Boundary terms in a cluster bound for the Hubbard model on a chain with triangles, four-rings and three sites per cell at n = 5/3

Spin-½ electrons move on an infinite one-dimensional lattice with sites A, B and C in each cell. Each cell's bonds, with the far end's cell offset in brackets, are of five types:
  α: A–B
  β: B–C
  γ: A–B(1)
  δ: B–B(1)
  ζ: C–A(1)
Coordination numbers are 3 for A, 5 for B, and 2 for C.

  H = −Σ_bonds t T_ij + Σ_sites U d_i,

with T_ij = Σ_σ (c†_iσ c_jσ + h.c.), n_i = n_i↑ + n_i↓ and d_i = n_i↑ n_i↓. Here t = 1 and U = 6. There are n = 5/3 electrons per site, or 5 per cell, and e is the ground-state energy per site.

Take the clusters I = A0 B0 C0 B1 and II = B0 C0 A1 B1, with sites numbered 1 to 4 in that order. Sites are named by position, so B1 is site B of cell 1. Which equalities between the means of equivalent operators raise their lower bound on e most, once the weights of H's own terms are optimized?

Bounds are rounded outwards (lower ones down, upper ones up). Gaps and percentages come from the printed numbers.

Averaging a ground state over the lattice's symmetries keeps its energy and gives equivalent terms equal means. So if a cluster operator h has the same total coefficient, for each type of term, as one cell of H − μ Σ n_i, then 3e − 5μ = ⟨h⟩, which is at least the lowest level λ of h over all sectors of particle number and Sᶻ. Each bound has its own best μ, and a cluster's means refer to a mixture of the lowest states of h with the right density. Cluster I has the bonds α 12, β 23, γ 14, δ 24. Cluster II has the bonds α 34, β 12, δ 14, ζ 23. Equal weights on all their symmetric copies give
  h on I = −0.5(T_12 + T_23 + T_24) − T_14 + 3(d_1 + d_3) + 1.5(d_2 + d_4) − μ[0.5(n_1 + n_3) + 0.25(n_2 + n_4)],
  h on II = −0.5(T_12 + T_14 + T_34) − T_23 + 3(d_2 + d_3) + 1.5(d_1 + d_4) − μ[0.5(n_2 + n_3) + 0.25(n_1 + n_4)],
and, adding the two λ, e ≥ 3.0124 at μ ≈ 8.51. The largest sector has 36 states. Some of the means that should agree are (uncertified)
  d_1 in I 0.764, d_3 in II 0.608;
  d_2 in I 0.919, d_4 in I 0.328, d_1 in II 0.463, d_4 in II 0.463;
  d_3 in I 0.990, d_2 in II 0.608;
  T_12 in I −0.277, T_34 in II 0.886;
  T_23 in I 0.058, T_12 in II 0.886;
  T_24 in I 0.467, T_14 in II 1.084;
  n_1 in I 1.764, n_3 in II 1.597;
  n_2 in I 1.919, n_4 in I 1.328, n_1 in II 1.429, n_4 in II 1.429;
  n_3 in I 1.990, n_2 in II 1.597.
The optimized weights, at μ = 8.011, round to
  h on I = −1.066 T_12 − T_14 − 0.784 T_24 − 1.358 n_1 − 0.836 n_2 − 0.736 n_4.
  h on II = 0.066 T_34 − T_12 − 0.216 T_14 − T_23 + 6 d_3 + 4.524 d_1 + 1.476 d_4 + 6 d_2 − 6.653 n_3 − 4.935 n_1 − 1.504 n_4 − 8.011 n_2.
With 0, 1, 2, … electrons the lowest levels are about 0.00, −2.93, −5.861, −5.861, −5.861, −5.861, −5.861, −5.861, −5.860 on I; 0.00, −8.75, −15.68, −20.67, −22.78, −24.23, −24.579, −24.579, −24.21 on II. The proved minima give e ≥ [−5.8615 − 24.5787 + 8.011 × 5]/3 ≥ 3.2049. A separate certificate, not shown, has less rounded coefficients, and its own minima over all particle numbers give 3.2054.

Upper bounds come from trial states. Uncorrelated sites, filled at random so as to minimize just the on-site terms, have energy 4. A Hartree–Fock state (local spins up to 0.21, a net spin of 0.17 per site) gives e ≤ 3.3067. Matrix-product states of bond dimension 16, 40 and 100 give e ≤ 3.2951, 3.2910 and 3.2903. A gap is the distance from a lower bound to 3.2903, relative to the energy 4 − 3.2903 = 0.7097 gained over the uncorrelated sites.

If operators F and G are equivalent in the lattice, a multiple of F − G may be added to h, and the best one forces ⟨F⟩ = ⟨G⟩. We write S_i for the spin at i, X_ij = Σ_σ (c†_iσ c_jσ + h.c.) n_i,−σ, Y_ij = Σ_σ (c†_iσ c_jσ + h.c.)(n_i,−σ − n_j,−σ)², S_ij = ½ c†_i σ c_j + h.c. (σ being the Pauli matrices) and R_kij = c†_k↑ c†_k↓ (c_i↓ c_j↑ + c_j↓ c_i↑) + h.c. For the five types of operator whose means disagree most, among simple ones on up to three orbitals, imposing just the most violated relation gives
  n_3 S_2·S_4 in I − n_2 S_1·S_4 in II, with mean 0.370: e ≥ 3.2158;
  S_4·S_12 in II − S_4·S_23 in I, with mean 0.278: e ≥ 3.2140;
  n_2 S_3·S_4 in I − n_1 S_2·S_4 in II, with mean 0.209: e ≥ 3.2102;
  d_3 S_2·S_4 in I − d_2 S_1·S_4 in II, with mean 0.185: e ≥ 3.2158;
  S_2·S_4 in I − S_1·S_4 in II, with mean 0.185: e ≥ 3.2158.
Each step below makes such trials and keeps the best, reoptimizing all coefficients. An arrow is a translation, and ~ another symmetry.
step | F | G | their sites | ⟨F⟩, ⟨G⟩ before | both after | lower bound | its rise as a share of the starting gap
1 | n_3 S_2·S_4 in I | n_2 S_1·S_4 in II | C0 B0 B1 → C0 B0 B1 | 0.078, −0.292 | −0.009 | 3.2158 | 12%
2 | Y_34 in II | Y_12 in I | A1 B1 → A0 B0 | 0.057, −0.005 | 0.029 | 3.2198 | 4.7%
3 | n_1 n_2 n_4 in II | n_2 n_3 n_4 in I | B0 C0 B1 → B0 C0 B1 | 3.814, 3.665 | 3.807 | 3.2211 | 1.5%
4 | S_1·S_2 in I | S_3·S_4 in II | A0 B0 → A1 B1 | 0.014, −0.017 | 0.004 | 3.2219 | 0.9%
5 | X_24 in I | X_14 in II | B0 B1 → B0 B1 | 0.503, 0.467 | 0.449 | 3.2248 | 3.4%
6 | X_41 in II | X_42 in I | B1 B0 → B1 B0 | 0.467, 0.444 | 0.454 | 3.2255 | 0.8%
7 | d_3 d_4 in I | d_2 d_4 in II | C0 B1 → C0 B1 | 0.410, 0.390 | 0.392 | 3.2257 | 0.2%
8 | d_1 T_24 in II | d_2 T_34 in I | B0 C0 B1 → B0 C0 B1 | −0.268, −0.289 | −0.268 | 3.2258 | 0.1%
9 | n_3 n_4 in II | n_1 n_2 in I | A1 B1 → A0 B0 | 2.651, 2.638 | 2.644 | 3.2259 | 0.1%
10 | R_423 in I | R_412 in II | B1 B0 C0 → B1 B0 C0 | 0.0002, −0.008 | −0.006 | 3.2259 | 0%
11 | X_21 in I | X_43 in II | B0 A0 → B1 A1 | 0.258, 0.253 | 0.258 | 3.2261 | 0.2%
12 | Y_24 in II | Y_34 in I | C0 B1 → C0 B1 | −0.023, −0.029 | −0.023 | 3.2261 | 0%
13 | R_324 in I | R_214 in II | C0 B0 B1 → C0 B0 B1 | −0.008, −0.014 | −0.014 | 3.2261 | 0%

At step 2 the largest mismatch, 0.092 between n_1 n_2 n_4 in II and n_2 n_3 n_4 in I, would have gained 0.0007, against 0.0040 for the one kept.

Optimizing the weights of H's terms imposes 13 relations and gives 3.2054. Whole families, with P_ij = c†_i↑ c†_i↓ c_j↓ c_j↑ + h.c., add to that:
family | more relations | lower bound | share of that gap closed
+ S_i·S_j | 4 | 3.2192 | 16%
+ S_k·S_ij | 3 | 3.2161 | 13%
+ n_k S_i·S_j | 3 | 3.2159 | 12%
+ d_k S_i·S_j | 3 | 3.2159 | 12%
+ X_ij | 8 | 3.2143 | 10%
+ R_kij | 3 | 3.2105 | 6.0%
+ Y_ij | 4 | 3.2105 | 6.0%
+ d_k T_ij | 3 | 3.2090 | 4.2%
+ n_i d_j | 8 | 3.2076 | 2.6%
+ n_k T_ij | 3 | 3.2075 | 2.5%
+ d_i d_j | 4 | 3.2075 | 2.5%
+ n_i n_j | 4 | 3.2073 | 2.2%
+ n_k n_i n_j | 1 | 3.2059 | 0.6%
+ the families on up to two orbitals together | 37 | 3.2268 | 25%
+ the families on up to three orbitals together | 56 | 3.2268 | 25%
The first eight families' largest mismatches at the optimized weights are S_2·S_4 in I 0.039 against S_1·S_4 in II −0.146; S_4·S_12 in II 0.222 against S_4·S_23 in I −0.056; n_3 S_2·S_4 in I 0.078 against n_2 S_1·S_4 in II −0.292; d_3 S_2·S_4 in I 0.039 against d_2 S_1·S_4 in II −0.146; X_42 in I 0.537 against X_41 in II 0.476; R_124 in II 0.051 against R_234 in I 0.004; Y_14 in II 0.135 against Y_24 in I 0.011; d_1 T_24 in II −0.263 against d_2 T_34 in I −0.373.
The families T_ij and P_ij, with five relations in all, gain next to nothing alone and have no row. The last row took 0.2 s from a warm start, and the 13 chosen relations reach 97% of its gain over their starting point.

The gap 0.0635 of the best bound splits among the terms of H by the difference of their uncertified means:
term | coefficient per site | mean in the bound | in the best trial state | part of the gap
d_i on A | 2 | 0.7215 | 0.7559 | 0.0688
d_i on B | 2 | 0.5505 | 0.5400 | −0.0210
d_i on C | 2 | 0.7329 | 0.7231 | −0.0196
T_ij on α bonds | −1/3 | 0.2605 | 0.3499 | −0.0298
T_ij on β bonds | −1/3 | 0.6665 | 0.6664 | 0.00003
T_ij on γ bonds | −1/3 | 0.4212 | 0.1619 | 0.0864
T_ij on δ bonds | −1/3 | 0.4691 | 0.5843 | −0.0384
T_ij on ζ bonds | −1/3 | 0.5320 | 0.4807 | 0.0171

Result: 3.2268 ≤ e ≤ 3.2903, a gap of 8.9%. The lower bound comes from adding the families on up to two orbitals together, by a separate certificate that is not shown. The best mean-field energy found, 3.3067, is too high by 0.0164 to 0.0799.